Lehmann's bounds on four ¹A₁ levels of BH₃⁶⁺ (75° rhombus, R = 1.25 bohr)

Two electrons move in the continuum around fixed nuclei: B, H(1), H(2) and H(3) go round a rhombus of side R, whose angle at B is 75°, where R = 1.25. In atomic units Ĥ = h₁ + h₂ + 1/r₁₂, with h = −∇²/2 − 5/r_B − 1/r_H(1) − 1/r_H(2) − 1/r_H(3). Energies omit the nuclear repulsion, 2·1/1.25 + 2·5/1.25 + 1/1.522 + 5/1.983 ≈ 12.778. The point group is C2v, with B at (0, 0, 0.50), H(1) at (0, 0.76, −0.50), H(2) at (0, 0, −1.49) and H(3) at (0, −0.76, −0.50). In the sector ¹A₁ (totally symmetric), the levels are E₀ ≤ E₁ ≤ …, with each multiplet counted once. Enclose the lowest few together.

Energy bounds are rounded outwards (lower ones and ρ down, upper ones up), and certified gaps are rounded up. Heights above E₀ and their percentages come from the printed bounds.

The states of h below −1.4 are counted by the eigenvalues above 1 of its Birman–Schwinger kernel. Expanding that in 2024 Sturmians, with a bound on the rest, shows that eigenvalue number 32 is at most 0.979, so there are only 31: 14×a₁ + 7×b₂ + 7×b₁ + 3×a₂. Gaussian orbitals |i⟩ approximate those, and 2×b₂ + 2×b₁ + 4×a₁ more allow for correlation. Bounds on their residuals prove h ≥ Σ eᵢ|i⟩⟨i| − 1.4(1 − P), where P projects on all 39. These are the main ones used below, with their radius about the centre of charge, their mean inverse distance from each kind of centre (which shows where they sit) and their e:

orbital | √⟨r²⟩ | ⟨1/r_B⟩ | ⟨1/r_H(1)⟩ | ⟨1/r_H(2)⟩ | e
1a₁ | 0.598 | 5.00 | 0.81 | 0.51 | −14.617
2a₁ | 0.932 | 1.19 | 1.20 | 0.83 | −6.100
3a₁ | 1.4 | 1.33 | 0.59 | 0.40 | −4.647
4a₁ | 1.5 | 0.82 | 0.82 | 1.35 | −3.939
5a₁ | 1.7 | 0.72 | 0.74 | 0.52 | −3.057
6a₁ | 1.9 | 0.65 | 0.61 | 0.50 | −2.929
7a₁ | 2.6 | 0.64 | 0.40 | 0.31 | −2.390

Without repulsion a configuration has its bare energy, the sum of its e. A state with an electron outside P is only known to lie above −14.617 − 1.4 = −16.017, a ceiling on every bound from these orbitals. Bazley's projection restores part of the repulsion: by Cauchy–Schwarz, 1/r₁₂ is at least the operator that is (Q r₁₂ Q)⁻¹ on a set Q of configurations and 0 elsewhere, so that replacement lowers every level.

Alone in Q, a configuration is lifted by 1/⟨r₁₂⟩, which is less than its true ⟨1/r₁₂⟩, while the others stay at their bare energies. The lowest few are:

sector | configuration | bare | ⟨r₁₂⟩ | bare + 1/⟨r₁₂⟩ | ⟨1/r₁₂⟩
¹A₁ | (1a₁)² | −14.617 − 14.617 = −29.234 | 0.4380 | −26.95 | 3.12
¹A₁ | 1a₁ 2a₁ | −14.617 − 6.100 = −20.717 | 1.129 | −19.83 | 1.19
¹A₁ | 1a₁ 3a₁ | −14.617 − 4.647 = −19.264 | 1.078 | −18.34 | 1.29
¹A₁ | 1a₁ 4a₁ | −14.617 − 3.939 = −18.556 | 1.742 | −17.98 | 0.817
¹A₁ | 1a₁ 5a₁ | −14.617 − 3.057 = −17.674 | 1.702 | −17.09 | 0.712
¹A₁ | 1a₁ 6a₁ | −14.617 − 2.929 = −17.546 | 1.890 | −17.02 | 0.650
¹A₁ | 1a₁ 7a₁ | −14.617 − 2.390 = −17.007 | 2.237 | −16.56 | 0.638

That projection supplies a ρ ≤ Eₙ. Take the lowest n Ritz functions ψ of K correlated Gaussians, with upper bounds λ and residuals r = (Ĥ − λ)ψ. If their matrix of (Ĥ − x)(Ĥ − ρ) has k negative eigenvalues, then at least k levels lie between x and ρ, so Eₙ₋ₖ > x. That is Lehmann's bound. Even with half its kinetic energy, h is certified to stay above −30. So with T the electrons' kinetic energy and any s > 0, Ĥ + c ≥ (T + s)/2 for c = 60 + s/2. Dividing the product by Ĥ + c gives a weighted bound, in which (ρ + c)μ takes the place of ‖r‖² when x is near λ, for a certified μ ≥ 2⟨r|(T + s)⁻¹|r⟩. For comparison, "one by one" estimates the gap from applying that to single functions from the top down, each taking as its ρ the better of the result for the level above and Bazley's bound on it.

¹A₁ has 18·19/2 (a₁⊗a₁) + 9·10/2 (b₂⊗b₂) + 9·10/2 (b₁⊗b₁) + 3·4/2 (a₂⊗a₂) = 267 configurations. With Q made from the lowest orbitals:

orbitals | size of Q | E₀ ≥ | E₁ ≥ | E₂ ≥ | E₃ ≥ | E₄ ≥
1 | 1 | −26.951 | −20.717 | −19.264 | −18.556 | −17.674
2 | 3 | −26.920 | −19.812 | −19.264 | −18.556 | −17.674
3 | 4 | −26.919 | −19.810 | −19.264 | −18.556 | −17.674
4 | 5 | −26.916 | −19.808 | −19.264 | −18.556 | −17.674
6 | 12 | −26.865 | −19.765 | −18.302 | −17.916 | −17.674
9 | 21 | −26.858 | −19.758 | −18.298 | −17.915 | −17.546
13 | 34 | −26.853 | −19.752 | −18.294 | −17.913 | −17.080
31 | 167 | −26.826 | −19.732 | −18.245 | −17.865 | −17.057
35 | 214 | −26.797 | −19.718 | −18.239 | −17.852 | −17.044
39 | 267 | −26.549 | −19.670 | −18.148 | −17.807 | −17.024

Take n = 4, ρ = −17.024, s = 20 and c = 70. In brackets is each Ritz value's gap to its weighted lower bound, with both rounded outwards:

K | λ₀ | λ₁ | λ₂ | λ₃ | seconds
8 | −25.787 (35.667) | −19.117 (30.526) | −17.581 (16.762) | −17.184 (13.540) | 0.8
16 | −26.196 (8.183) | −19.509 (9.116) | −17.955 (9.048) | −17.559 (4.714) | 1.6
32 | −26.243 (0.196) | −19.597 (2.507) | −18.065 (2.400) | −17.719 (1.834) | 3.7
64 | −26.254 (0.031) | −19.617 (0.162) | −18.083 (0.457) | −17.759 (0.670) | 10
128 | −26.2563 (0.0030) | −19.620 (0.021) | −18.087 (0.040) | −17.764 (0.104) | 33
256 | −26.25650 (0.00042) | −19.6211 (0.0037) | −18.0875 (0.0070) | −17.765 (0.022) | 110

At K = 256, the certified gaps compare with the estimates from the matrix's diagonal alone:

level | ‖r‖²/(ρ − λ) | unweighted gap | μ(ρ + c)/(ρ − λ) | weighted gap | one by one
E₀ | 7.20/9.23250 ≈ 0.78 | 2.6 | 7.19×10⁻⁵·52.976/9.23250 ≈ 0.00041 | 0.00042 | 0.00055
E₁ | 5.03/2.5971 ≈ 1.9 | 7.5 | 0.000177·52.976/2.5971 ≈ 0.0036 | 0.0037 | 0.0061
E₂ | 5.31/1.0635 ≈ 5.0 | 5.0 | 0.000138·52.976/1.0635 ≈ 0.0069 | 0.0070 | 0.024
E₃ | 8.15/0.741 ≈ 11 | 3.8 | 0.000294·52.976/0.741 ≈ 0.021 | 0.022 | 0.021

Unweighted, λ − ‖r‖²/(ρ − λ) is lower for the top function (about −28.77) than for the first (−27.04), and counting down from ρ gives the lowest bound to E₀.

level | leading configurations (uncertified) | best enclosure | height above E₀
E₀ | (1a₁)² 98% | [−26.25692, −26.25650] | —
E₁ | 1a₁ 2a₁ 95% | [−19.6248, −19.6211] | [6.63170, 6.63582] (±0.031%)
E₂ | 1a₁ 3a₁ 93% | [−18.0945, −18.0875] | [8.16200, 8.16942] (±0.045%)
E₃ | 1a₁ 4a₁ 90% | [−17.787, −17.765] | [8.46950, 8.49192] (±0.13%)